Building a superpotential for a Green–Sellin–Zachor potential, one function at a time

In the continuum in three dimensions, H = −½∇² + V(r) in atomic units, with V(r) = −(1 + 12/(1 + 0.5(e^(2r) − 1)))/r. Bound the lowest level E with ℓ = 2 and with ℓ = 4 by factorizing H. Errors are relative to the binding energy.

Bounds are rounded outwards (lower ones down, upper ones up). Errors come from the printed numbers, unless stated otherwise.

For ℓ = 2 and any φ(r), let A = d/dr − 3/r + φ. On reduced radial functions H = ½A†A + L, where L = V + ½(φ′ + 6φ/r − φ²), so E ≥ inf L (Barta), as A†A ≥ 0. If the solution of Au = 0 has a finite norm and energy, it gives the upper bound ⟨L⟩. Maximizing inf L is a convex problem. Of 27 candidate terms, each step adds the one that does best and can be rounded and proved in interval arithmetic, with near ties going to the shorter formula. A few of the others, picked by rank, are compared with it, using unrounded and uncertified optima. The tables give each step's bounds, L at a few radii, and the time to round and prove the lower bound. Errors are measured from the middle of the node count's interval.

1. Alone, e^(−0.5r) leaves an error of 85%. Using 1/(2 + r) instead would make it 4.4 times as large, and using 1/√r instead would make it 5.5 times as large. With φ = 5.2e^(−0.5r), L = −1/r + 15.6e^(−0.5r)/r − 1.3e^(−0.5r) − 13.52e^(−r) − 12/(r(0.5 + 0.5e^(2r))) ≥ −0.168, tightest at r ≈ 0.87.
2. Adding r e^(−4r²) removes 31% of the error. That gain would be 93% as large with r/√(100 + r²), 80% with a constant and under 1% with 1/r. With φ = 5.05e^(−0.5r) − 0.3r e^(−4r²), L = −1/r + 15.15e^(−0.5r)/r − 1.2625e^(−0.5r) − 12.75125e^(−r) − 12/(r(0.5 + 0.5e^(2r))) − 1.05e^(−4r²) + 1.2r²e^(−4r²) + 1.515r e^(−r(0.5 + 4r)) − 0.045r²e^(−8r²) ≥ −0.1443, tightest at r ≈ 0.64 and 3.6.
3. Adding r/(0.25 + r²) removes 21% of the error. That gain would be 75% as large with 1/(0.5 + r), 23% with e^(−2r) and 5.8% with 1/r. With φ = 13e^(−0.5r)/3 − 0.5r e^(−4r²) + 0.5r/(0.25 + r²), φ′ = −13e^(−0.5r)/6 + (4r² − 0.5)e^(−4r²) − 2(1 + 2r)(2r − 1)/(1 + 4r²)² and L ≥ −0.1333, tightest at r ≈ 3.8.

A validated node count gives −0.09068 < E < −0.09067.
step | lower | error | upper | error | L(0.3) | L(0.89) | L(2) | L(5.1) | L(10) | time
1 | −0.168 | 85% | u ∉ L² | – | 1.941 | −0.1676 | −0.1544 | −0.1413 | −0.0989 | 20 ms
2 | −0.1443 | 59% | u ∉ L² | – | 0.8657 | −0.1198 | −0.1193 | −0.1406 | −0.0989 | 50 ms
3 | −0.1333 | 47% | u ∉ L² | – | 0.0793 | −0.1139 | −0.0955 | −0.1288 | −0.0892 | 0.1 s

Refitting without one term multiplies the final unrounded error by ∞ (e^(−0.5r)), 1.6 (r e^(−4r²)) and 1.3 (r/(0.25 + r²)). At step 2 the dual optimum (uncertified), the lowest-energy distribution that these terms can't rule out, puts probabilities 0.041 and 0.959 at r ≈ 0.580 and 3.65. Its ⟨r⟩ ≈ 3.52 and ⟨V⟩ ≈ −0.743 compare with the true 2.82 and −2.51.

For ℓ = 4, L = V + ½(φ′ + 10φ/r − φ²).

1. Alone, 1/√r leaves an error of 18%. Using 1/r instead would make it 1.4 times as large, and using e^(−0.2r) instead would make it 6.3 times as large. With φ = 1.23/√r, L = 5.8425/r^(3/2) − 1.75645/r − 12/(r(0.5 + 0.5e^(2r))) ≥ −0.0236, tightest at r ≈ 25. Here u = r⁵ exp(−2.46√r).
2. Adding e^(−0.05r) removes 93% of the error. That gain would be 99.9% as large with 1/(5 + r). With φ = 1.65/√r − 0.44e^(−0.05r), L = 7.8375/r^(3/2) − 2.36125/r − 2.2e^(−0.05r)/r + 0.726e^(−0.05r)/√r + 0.011e^(−0.05r) − 0.0968e^(−0.1r) − 12/(r(0.5 + 0.5e^(2r))) ≥ −0.02025, tightest at r ≈ 20 and 39. Here u = r⁵ exp(−3.3√r − 8.8e^(−0.05r)).
3. Adding 1/(5 + r) removes 68% of the error. That gain would be 99% as large with r e^(−0.0025r²). With φ = 2.2/√r − 0.15e^(−0.05r) − 5.908/(5 + r), L = 10.45/r^(3/2) − 3.42/r − 0.75e^(−0.05r)/r + 0.33e^(−0.05r)/√r + 0.00375e^(−0.05r) − 0.01125e^(−0.1r) − 29.54/(r(5 + r)) + 12.9976/(√r (5 + r)) − 0.8862e^(−0.05r)/(5 + r) − 14.498232/(5 + r)² − 12/(r(0.5 + 0.5e^(2r))) ≥ −0.020081, tightest at r ≈ 15 and 31.

A validated node count gives −0.02000002 < E < −0.02000001.
step | lower | error | upper | error | L(10) | L(19) | L(27) | L(36) | L(50) | time
1 | −0.0236 | 18% | −0.0140 | 30% | 0.0091 | −0.0219 | −0.0234 | −0.0217 | −0.0186 | 20 ms
2 | −0.02025 | 1.2% | −0.019942 | 0.29% | −0.01141 | −0.02023 | −0.02015 | −0.02023 | −0.01999 | 50 ms
3 | −0.020081 | 0.40% | −0.0199963 | 0.019% | −0.01879 | −0.020028 | −0.020062 | −0.020036 | −0.019448 | 80 ms

At step 3 the dual optimum (uncertified), the lowest-energy distribution that these terms can't rule out, puts probabilities 0.247 and 0.753 at r ≈ 15.8 and 30.8. Its ⟨r⟩ ≈ 27.1 and ⟨V⟩ ≈ −0.0401 compare with the true 27.5 and −0.0400.